Boundary terms in a cluster bound for the Hubbard model on a chain with four-rings and six sites per cell at n = 1

Spin-½ electrons move on an infinite one-dimensional lattice with sites A, B, C, D, E and F in each cell. Each cell's bonds, with the far end's cell offset in brackets, are of three types:
  α: A–B, A–D, B–F, D–F
  β: A–C, E–F
  γ: C–E(1)
Coordination numbers are 3 for A and F, and 2 for B, C, D and E.

  H = −Σ_bonds t T_ij + Σ_sites (U/2) q_i²,

with T_ij = Σ_σ (c†_iσ c_jσ + h.c.) and q_i = n_i − 1. Here t = 1 and U = 10. There is n = 1 electron per site, and e is the ground-state energy per site.

Take the cluster A0 B0 C0 F0 E1, with sites numbered 1 to 5 in that order. Sites are named by position, so B1 is site B of cell 1. Which equalities between the means of equivalent operators raise its lower bound on e most, starting from equal weights?

Bounds are rounded outwards (lower ones down, upper ones up). Gaps and percentages come from the printed numbers.

Averaging a ground state over the lattice's symmetries keeps its energy and gives equivalent terms equal means. The equivalent sites are A ~ F, B ~ D and C ~ E. So if a cluster operator h has the same total coefficient, for each type of term, as one cell of H, then 6e = ⟨h⟩, which is at least the lowest level λ of h over all sectors of particle number and Sᶻ. Particle–hole symmetry makes a chemical potential unnecessary. A cluster's means refer to the lowest state of h, or to a mixture if there are several. The cluster has the bonds α 12 24, β 13, γ 35. Equal weights give
  h = −2(T_12 + T_13 + T_24) − T_35 + 5(q_1² + q_3² + q_4² + q_5²) + 10 q_2²,
and e ≥ −0.4806. The largest sector has 100 states. Some of the means that should agree are (uncertified)
  q_1² 0.129, q_4² 0.061;
  q_3² 0.116, q_5² 0.015;
  T_12 0.443, T_24 0.906.

Upper bounds come from trial states. Uncorrelated sites, filled at random so as to minimize just the on-site terms, have energy 0. A Hartree–Fock state in a doubled cell (local spins up to 0.48, hardly any net spin) gives e ≤ −0.2287. Matrix-product states of bond dimension 16 and 40 give e ≤ −0.2947 and −0.2948. A gap is the distance from a lower bound to −0.2948, relative to the energy 0.2948 gained over the uncorrelated sites.

If operators O₁ and O₂ are equivalent in the lattice, a multiple of O₁ − O₂ may be added to h, and the best one forces ⟨O₁⟩ = ⟨O₂⟩. We write S_i for the spin at i and Y_ij = Σ_σ (c†_iσ c_jσ + h.c.)(n_i,−σ − n_j,−σ)². For the five types of operator whose means disagree most, among simple ones on up to three orbitals, imposing just the most violated relation gives
  Y_24 − Y_12, with mean 0.504: e ≥ −0.4629;
  S_1·S_2 − S_2·S_4, with mean 0.468: e ≥ −0.4551;
  T_24 − T_12, with mean 0.463: e ≥ −0.4647;
  q_3² − q_5², with mean 0.101: e ≥ −0.4223;
  q_1² T_24 − q_4² T_12, with mean 0.082: e ≥ −0.4605.
Each step below makes such trials and keeps the best, reoptimizing all coefficients. An arrow is a translation, and ~ another symmetry.
step | O₁ | O₂ | their sites | ⟨O₁⟩, ⟨O₂⟩ before | both after | lower bound | its rise as a share of the starting gap
1 | q_3² | q_5² | C0 ~ E1 | 0.116, 0.015 | 0.070 | −0.4223 | 31%
2 | S_1·S_2 | S_2·S_4 | A0 B0 ~ B0 F0 | −0.235, −0.609 | −0.430 | −0.4100 | 6.6%
3 | q_4² S_1·S_2 | q_1² S_2·S_4 | F0 A0 B0 ~ A0 B0 F0 | −0.0004, −0.027 | −0.013 | −0.3906 | 10%
4 | q_1² | q_4² | A0 ~ F0 | 0.078, 0.067 | 0.073 | −0.3898 | 0.4%
5 | Y_24 | Y_12 | B0 F0 ~ A0 B0 | 0.703, 0.622 | 0.670 | −0.3857 | 2.2%

At step 3 the largest mismatch, 0.042 between q_1² and q_4², would have gained 0.0094, against 0.0194 for the one kept. Steps 2, 3 and 5 bring in operators that h did not contain. Rounded to three decimals, the final certificate adds to h
  4.723(q_3² − q_5²) − 0.091(S_1·S_2 − S_2·S_4) + 0.402(q_4² S_1·S_2 − q_1² S_2·S_4) + 4.752(q_1² − q_4²) + 0.623(Y_24 − Y_12).
With 0, 1, 2, … electrons the lowest levels are about 30.00, 17.25, 6.30, −1.76, −2.314, −2.314, −2.314, −1.76, 6.30, 17.25, 30.00. The proved minimum gives e ≥ −2.3140/6 ≥ −0.3857.

Optimizing the weights of H's terms imposes 3 relations and gives −0.3863. Whole families, with P_ij = c†_i↑ c†_i↓ c_j↓ c_j↑ + h.c. and X_ij = Σ_σ (c†_iσ c_jσ + h.c.)(n_i,−σ − ½), add to that:
family | more relations | lower bound | share of that gap closed
+ P_ij | 1 | −0.3858 | 0.5%
+ q_i q_j | 1 | −0.3858 | 0.5%
+ S_i·S_j | 1 | −0.3858 | 0.5%
+ q_i² q_j² | 1 | −0.3858 | 0.5%
+ X_ij | 1 | −0.3860 | 0.3%
+ Y_ij | 1 | −0.3861 | 0.2%
+ q_k² S_i·S_j | 1 | −0.3861 | 0.2%
+ q_k² T_ij | 1 | −0.3862 | 0.1%
+ the families on up to two orbitals together | 6 | −0.3857 | 0.7%
+ the families on up to three orbitals together | 8 | −0.3857 | 0.7%
The single families' largest mismatches at the optimized weights are P_24 0.045 against P_12 0.042; q_1 q_2 −0.042 against q_2 q_4 −0.045; S_2·S_4 −0.410 against S_1·S_2 −0.452; q_2² q_4² 0.046 against q_1² q_2² 0.043; X_41 0.037 against X_14 0.028; Y_24 0.675 against Y_12 0.672; q_4² S_1·S_2 −0.013 against q_1² S_2·S_4 −0.015; q_1² T_24 0.057 against q_4² T_12 0.054.
The last row took 0.1 s from a warm start, and the five chosen relations reach 100% of its gain over their starting point.

The gap 0.0909 of the best bound splits among the terms of H by the difference of their uncertified means:
term | coefficient per site | mean in the bound | in the best trial state | part of the gap
q_i² on A and F | 5/3 | 0.0743 | 0.0621 | −0.020
q_i² on B and D | 5/3 | 0.0880 | 0.0454 | −0.071
q_i² on C and E | 5/3 | 0.0532 | 0.0495 | −0.006
T_ij on α bonds | −2/3 | 0.7152 | 0.4839 | 0.154
T_ij on β bonds | −1/3 | 0.5245 | 0.3808 | 0.048
T_ij on γ bonds | −1/6 | 0.5589 | 0.6423 | −0.014

Result: −0.3857 ≤ e ≤ −0.2948, a gap of 31%. The lower bound comes from step 5, as worked above. The best mean-field energy found, −0.2287, is too high by 0.0661 to 0.1570.